N–H stretches of 4-aminothiazole with 4 quanta

In 4-aminothiazole (SMILES Nc1cscn1), take 2 N–H bonds that share their N atom, namely those of the NH₂ group, and no other motion. With Δrᵢ a bond's extension and Morse parameters a = 2.13 Å⁻¹, let xᵢ = aᵢΔrᵢ ∈ ℝ, pᵢ = −i∂/∂xᵢ and yᵢ = 1 − exp(−xᵢ). Masses, angles and B3LYP/def2-SVP force constants, rounded, give in cm⁻¹

H = 81.3(p₁² + p₂²) − 4.34p₁p₂ + 40800y₁² + 40600y₂² − 330y₁y₂.

With eigenvalues E₀ ≤ E₁ ≤ … counted by multiplicity, enclose the cluster E₁₀ to E₁₄, in which the bonds share 4 quanta. All claims are about this model, not about experiment.

Bounds, including derived ones and the highest Ritz value, are rounded outwards (lower ones down, upper ones up), and the fraction paid for each cross term is rounded up. Percentages come from the printed numbers.

Uncoupled, the Morse levels are 3642.549(v + ½) − 81.3(v + ½)² for bond 1 and 3633.610(v + ½) − 81.3(v + ½)² for bond 2. In products of those states the cluster's diagonal energies are 16540.1 for |40⟩; 17017.0 for |31⟩; 17170.0 for |22⟩; 16999.1 for |13⟩; 16504.4 for |04⟩. Moving one quantum gives elements such as ⟨40|H|31⟩ = −93.0, ⟨31|H|22⟩ = −114.4, ⟨22|H|13⟩ = −114.3 and ⟨13|H|04⟩ = −92.9; for harmonic bonds 1 and 2 with a single quantum it would be −2.17·22.37 − 165/22.37 = −55.9, where 22.37 is the geometric mean of √(40800/81.3) and √(40600/81.3). The eigenvalues of this block are the usual local-mode estimate, and are not bounds.

To count levels, pay for each cross term out of its two squares (2|ab| ≤ a² + b²). That leaves 0.973 of the pᵢ² terms and 0.995 of the yᵢ² terms, so H is at least a sum of Morse oscillators with levels 3584.044(v + ½) − 79.1049(v + ½)² for bond 1 and 3575.249(v + ½) − 79.1049(v + ½)² for bond 2. It gives E₁₀ ≥ 16258.9, which is 227 too low. But it has just 15 states with at most 4 quanta, and the lowest of the others, |05⟩, proves E₁₅ ≥ 19043.1.

That is 1772 above the highest Ritz value in those 15 products, 17271.52, so Temple's inequality, with that Ritz vector's variance, gives E₁₄ ≥ 17264.78. For the other levels it would divide by spacings inside the cluster. Lehmann's method needs only the outer gap: if (H − λ)(H − 19043.1) is negative on a j-dimensional space, then E_(15−j) > λ. The table gives the distance between Lehmann's and Ritz's bounds before rounding (but with their floating-point margins), for three levels and for the widest in the cluster, which is also given relative to the cluster's spread of 784.

quanta in the basis | functions | E₀ | E₁₀ | E₁₄ | widest | widest/spread | time
≤ 4 | 15 | 7.3×10⁻⁵ | 2.9 | 6.7 | 7.6 | 0.97% | 20 ms
≤ 6 | 28 | 1.5×10⁻⁶ | 0.58 | 0.41 | 1.4 | 0.18% | 20 ms
≤ 8 | 45 | 4.4×10⁻⁷ | 0.020 | 0.011 | 0.040 | 0.0051% | 40 ms
≤ 10 | 66 | 5.2×10⁻⁷ | 0.0012 | 0.00051 | 0.0015 | 0.00019% | 50 ms

The best enclosures are 3597.03756 ≤ E₀ ≤ 3597.03757 and the following. The last column is the Ritz state's weight on products with all quanta in one bond, uncertified.

level | enclosure | block's eigenvalue | which is | weight
E₁₀ | [16485.4836, 16485.4849] | 16486.380 | too high | 0.96
E₁₁ | [16520.6107, 16520.6120] | 16521.523 | too high | 0.96
E₁₂ | [16918.5755, 16918.5771] | 16920.20 | too high | 0.04
E₁₃ | [17030.2649, 17030.2660] | 17032.02 | too high | 0.03
E₁₄ | [17269.2189, 17269.2196] | 17270.60 | too high | 0.003

The same calculation encloses the lower clusters. The lowest 2 levels of a cluster span [104.77, 104.78] with 1 quantum, [54.658, 54.659] with 2, [29.750, 29.752] with 3 and [35.125, 35.129] with 4.

Gaps and ratios use the printed bounds unless stated. Intermediate decimals and uncertified values are each rounded from full precision.